Moment hierarchy for a Kitaev–Heisenberg-type model on the hyperoctagon lattice, K = (−1, −1), J = 0.3

Spins 1/2 with Pauli matrices σ = (X, Y, Z) sit on the infinite hyperoctagon lattice (the cubic three-coordinated net (10,3)-a). Its 3D cell has eight sites (A1 to A8), and A6(−1,0,0) is A6 shifted by (−1,0,0) cells. Each cell's twelve bonds form two symmetry classes:
class 1, K₁ = −1: x-bonds A1–A4, A2–A8, A3–A6(−1,0,0), A5–A7; y-bonds A1–A3, A2–A5, A4–A6, A7–A8(1,0,0) (making chains)
class 2, K₂ = −1: z-bonds A1–A2, A3–A8(0,−1,0), A4–A5(0,0,1), A6–A7(0,−1,1) (making dimers)
H = Σ K σᵞᵢσᵞⱼ + J Σ σᵢ·σⱼ counts each bond once, with J = 0.3. Here γ is the bond's own axis. Bound the ground-state energy per site, e.

Bounds and proved ranges are rounded outwards (lower ends down, upper ends up), and a tiny safety margin can shift even round values. Gaps and percentages come from the printed numbers.

Let k₁, k₂ be the means of ⟨σᵞσᵞ⟩ over each class and c₁, c₂ those of ⟨σ·σ⟩ over each class. Then e = −k₁ − 0.5 k₂ + 0.3 c₁ + 0.15 c₂. A symmetry that permutes the bonds' axes permutes X, Y and Z with them, by a rotation that includes time reversal if the permutation is odd. One bond is diagonal in Bell states, with levels 0.1, 1.3, −0.7, −0.7. Term by term, e ≥ −(3/2) × 0.7 = −1.0500.

Any state bounds e from above. These repeat a unit along the given cell vectors, perhaps with commuting or disjoint gates on top, so that interval arithmetic can evaluate them on the infinite lattice.
optimized unit | repeated by | e ≤
eight unentangled spins | (1,0,0) (0,1,0) (0,0,1) | −0.65 + 10⁻⁶
eight spins with 12 commuting gates exp(−iθSᶻSᶻ), one a bond, in local axes | (1,0,0) (0,1,0) (0,0,1) | −0.6889
one 16-site cluster | (1,0,0) (0,1,1) (0,1,−1) | −0.6801
one 16-site cluster joined by two 4-site and two 3-site gates | (1,0,1) (1,0,−1) (0,1,0) | −0.6905

The matrix ⟨P†Q⟩ over any list of operators is positive semidefinite in every state. A ground state averaged over symmetries keeps its energy, so entries can be equated under translations and 16 point operations, and many vanish or coincide by spin symmetries and time reversal. Optimizing over the remaining entries, or moments, is a semidefinite program, whose dual certificate is verified in interval arithmetic. The list is centred on A1, with 1 included, and reach is the sum of an operator's sites' distances from the centre, in bonds. For example, with A1, A4, A3, A2 as sites 0 to 3, the matrix's real part includes
P \ Q | X₀ | X₁ | X₂ | iZ₀Y₂ | iZ₀Y₃
X₀ | 1 | k₁ | ⟨X₀X₂⟩ | k₁ | ⟨Y₀Y₃⟩
X₁ | k₁ | 1 | ⟨X₁X₂⟩ | 0 | 0
X₂ | ⟨X₀X₂⟩ | ⟨X₁X₂⟩ | 1 | −⟨Z₀Z₂⟩ | 0
iZ₀Y₂ | k₁ | 0 | −⟨Z₀Z₂⟩ | 1 | ⟨Y₂Y₃⟩
iZ₀Y₃ | ⟨Y₀Y₃⟩ | 0 | 0 | ⟨Y₂Y₃⟩ | 1

rung | operators added (how many) | moments | e ≥ | relative gap to −0.6905 | uncertified k₁, k₂, c₁, c₂ | seconds
1 | X, Y, Z to reach 1 (12); H's own bond strings to reach 1 (9) | 10 | −0.7682 | 11% | 0.57, 0.57, 0.19, 0.19 | <0.1
2 | X, Y, Z to reach 3 (66); H's own bond strings to reach 3 (27) | 208 | −0.7682 | 11% | 0.57, 0.57, 0.19, 0.19 | <0.1
3 | other Pauli strings on bonds to reach 3 (54) | 328 | −0.7288 | 5.5% | 0.51, 0.51, 0.09, 0.09 | <0.1
4 | products of spins two steps apart to reach 2 (81) | 717 | −0.7135 | 3.3% | 0.49, 0.49, 0.05, 0.06 | 0.2
5 | three-spin products to reach 3 (243) | 1347 | −0.7037 | 1.9% | 0.47, 0.47, 0.01, 0.01 | 2
6 | H's own bond strings to reach 5 (63); other Pauli strings on bonds to reach 7 (270); three-spin products to reach 5 (324) | 6036 | −0.7008 | 1.5% | 0.47, 0.47, −0.003, −0.002 | 53
Three-spin products live on connected triples.

Starting from rung 5's −0.7037, each group of operators is either dropped or extended by one shell, and the extensions' gains were used to choose rung 6:
operators | e ≥ if dropped | next reach (how many) | moments | e ≥ if extended
X, Y, Z | −0.7040 | 4 (138) | 2583 | −0.7034
H's own bond strings | −0.7037 | 5 (63) | 1933 | −0.7030
other Pauli strings on bonds | −0.7040 | 5 (126) | 2126 | −0.7016
products of spins two steps apart | −0.7043 | not run | – | –
three-spin products | −0.7135 | 5 (324) | 3140 | −0.7029
Dropping three-spin products costs most, 0.0098 or 74% of that rung's gap. Of the extensions that were run, that of other Pauli strings on bonds gains most, 0.0021 or 16% of that rung's gap. Adding other Pauli strings on bonds gained 0.0394 at first, but only 0.0003 of that is lost by dropping them now.

Rung 6 raises the −1.0500 found by hand to −0.7008, with a separate certificate that isn't printed. So −0.7008 ≤ e ≤ −0.6905, which is 0.0405 to 0.0508 below the unentangled state's −0.65. Diagonalizing 16 sites with periods (1,0,0) (0,1,1) (0,1,−1) gives an uncertified −0.6936. Minimizing and maximizing a mean under rung 5 and e ≤ −0.6905 bounds it too.
symmetry-averaged mean | rung 6, uncertified | best trial state | proved range
k₁ | 0.466 | 0.201 | 0.153 to 0.630
k₂ | 0.467 | 0.918 | 0.061 to 0.954
c₁ | −0.003 | −0.556 | not run
c₂ | −0.002 | 0.905 | −0.837 to 0.947

At other values of J, rung 5 and a state with commuting gates, its repeating unit and angles chosen afresh for each row, give these bounds, beside the rung's uncertified means:
J | e ≥ | e ≤ | relative gap | k₁ | k₂ | c₁ | c₂
−0.3 | −1.1522 | −1.0975 | 5.0% | 0.52 | 0.52 | 0.84 | 0.84
−0.1 | −0.9159 | −0.8397 | 9.1% | 0.54 | 0.54 | 0.71 | 0.71
0.1 | −0.7545 | −0.6966 | 8.3% | 0.54 | 0.54 | 0.34 | 0.34
0.5 | −0.7501 | −0.7499 | 0.027% | 0.34 | 0.32 | −0.32 | −0.37
0.7 | −0.9367 | −0.8887 | 5.4% | −0.08 | −0.08 | −1.01 | −1.01
1.1 | −1.7906 | −1.5983 | 12% | −0.47 | −0.47 | −1.52 | −1.52